Ground state of 24 particles with the Coulomb repulsion 1/r on an open cylinder

24 identical classical particles lie on the cylinder ρ = 1, 0 ≤ z ≤ 2 (ρ is the distance from the z axis). Each of the 276 pairs adds v = 1/r, with r the straight-line distance. Enclose the lowest energy E₀ over all configurations.

Bounds, including the cost of any other n, are rounded outwards (lower ones down, upper ones up). Gaps come from the printed bounds.

The tangent in r² at r = 2.04 gives v ≥ 0.73529 − 0.058896r² (rounded outwards). All points lie in a ball of squared radius 2, so Σ_pairs r² ≤ 1152, and E₀ ≥ 135.0. A regular 24-gon at ρ = 1 has the distances 0.261, 0.518, 0.765, 1, 1.218, 1.414, 1.587, 1.732, 1.848, 1.932, 1.983, 2. Unrounded, they give v = 3.83, 1.93, 1.31, 1.00, 0.821, 0.707, 0.630, 0.577, 0.541, 0.518, 0.504, 0.500, so E₀ ≤ 303.

The best of 600 numerical descents (point group Cs), with its particles grouped by place on the meridian, and with distances and energies from the unrounded positions:
particles | ρ | z | azimuths φ (°) | nearest r | Σv within
9 | 1 | 0 | 30 70 110 150 190 230 270 310 350 | 0.68 | 29.924
5 | 1 | 0.948 | 54 126 198 270 342 | 0.95 to 0.99 | 6.882
10 | 1 | 2 | 0 36 72 108 144 180 216 252 288 324 | 0.615 | 38.625
Pairs between rows add 29.720 (1 with 2), 37.558 (1 with 3), 31.285 (2 with 3). The total, verified and rounded up, gives E₀ ≤ 173.994.

Let K(x, x′) = Σ_m K_m(s, s′) cos m(φ − φ′), s being the place on the meridian. If each K_m is a positive semidefinite form in a few functions of s, then Σ_ij K, with i = j included, is a sum of squares. Subtracting it and sharing the one-body terms among the pairs gives E₀ ≥ 276 min [v − 2K(x, x′) + W(x) + W(x′)] with W = −K(x, x)/23. With functions adapted to the trial configuration above, a semidefinite program picks K at sampled positions, and the minimum is then bounded rigorously on small cells that cover all positions. Its dual, the relaxed optimum, is a pair distribution that no configuration need have. The table gives its (uncertified) particle count and mean z in zones cut midway between the rows above. Gaps are relative to 24a|v′(a)| = 35.4, with a = 0.678 the median nearest distance.
functions for m = 0, 1, … | relaxed optimum | lower bound | gap | seconds
4 3 2 | 11.12 at ≈0, 1.84 at 0.99, 11.04 at 2 | 160.4 | 38% | 4.3
5 3 3 3 2 | 10.09 at ≈0, 3.91 at 1.01, 10 at 2 | 168.95 | 14% | 4.9
6 5 5 5 4 3 3 | 9.53 at ≈0, 4.95 at 1, 9.52 at 2 | 173.315 | 1.9% | 5.7
9 7 7 7 6 6 5 5 4 3 | 9.43 at ≈0, 5.14 at 1, 9.43 at 2 | 173.825 | 0.48% | 9.1
11 10 9 9 9 9 8 8 7 6 5 4 3 | 9.43 at ≈0, 5.14 at 1, 9.43 at 2 | 173.829 | 0.47% | 7.0

A harmonic costs nothing on a thin ring where its own sum vanishes. On the trial's largest row, the unrounded angles give Σ_ij cos m(φ − φ′) = 9×10⁻⁶, 2×10⁻⁹, 0, 7×10⁻⁹, 0.01, 2×10⁻⁷, 0, 5×10⁻⁸, 0.0008, 99.98, 0.001, 5×10⁻⁸ for m = 1 to 12. Of the best kernel's gap of 0.165 (with shares from unrounded values), 59% is the trial's Σ_ij K, led by m = 0 (58%). Passing from sampled positions to whole cells loses 5%, and the rest is pairs above the minimum.

The number n of particles with 0.5 < z < 1.5 is 5 in the trial and 5.14 in the best kernel's relaxed optimum. Once n is fixed, pairs with two, one or no particles there can have separate minima. For n = 5 a new kernel gives 10 × 0.605156 + 95 × 0.629895 + 171 × 0.631226 ≥ 173.831. One more kernel is made for n = 0 to 4 together and one for n = 6 to 24 together (23 s in all), and each n takes the best bound from any kernel, the earlier ones included:
n | E, at least
0 to 2 | 175.019
3 | 174.553
4 | 173.999
5 | 173.831
6 | 174.009
7 | 174.471
8 to 24 | 174.963
Every ground state thus has n = 5, and any other n costs at least 0.005 more. In all, 173.831 ≤ E₀ ≤ 173.994, a gap of 0.46% against the tangent's 110%.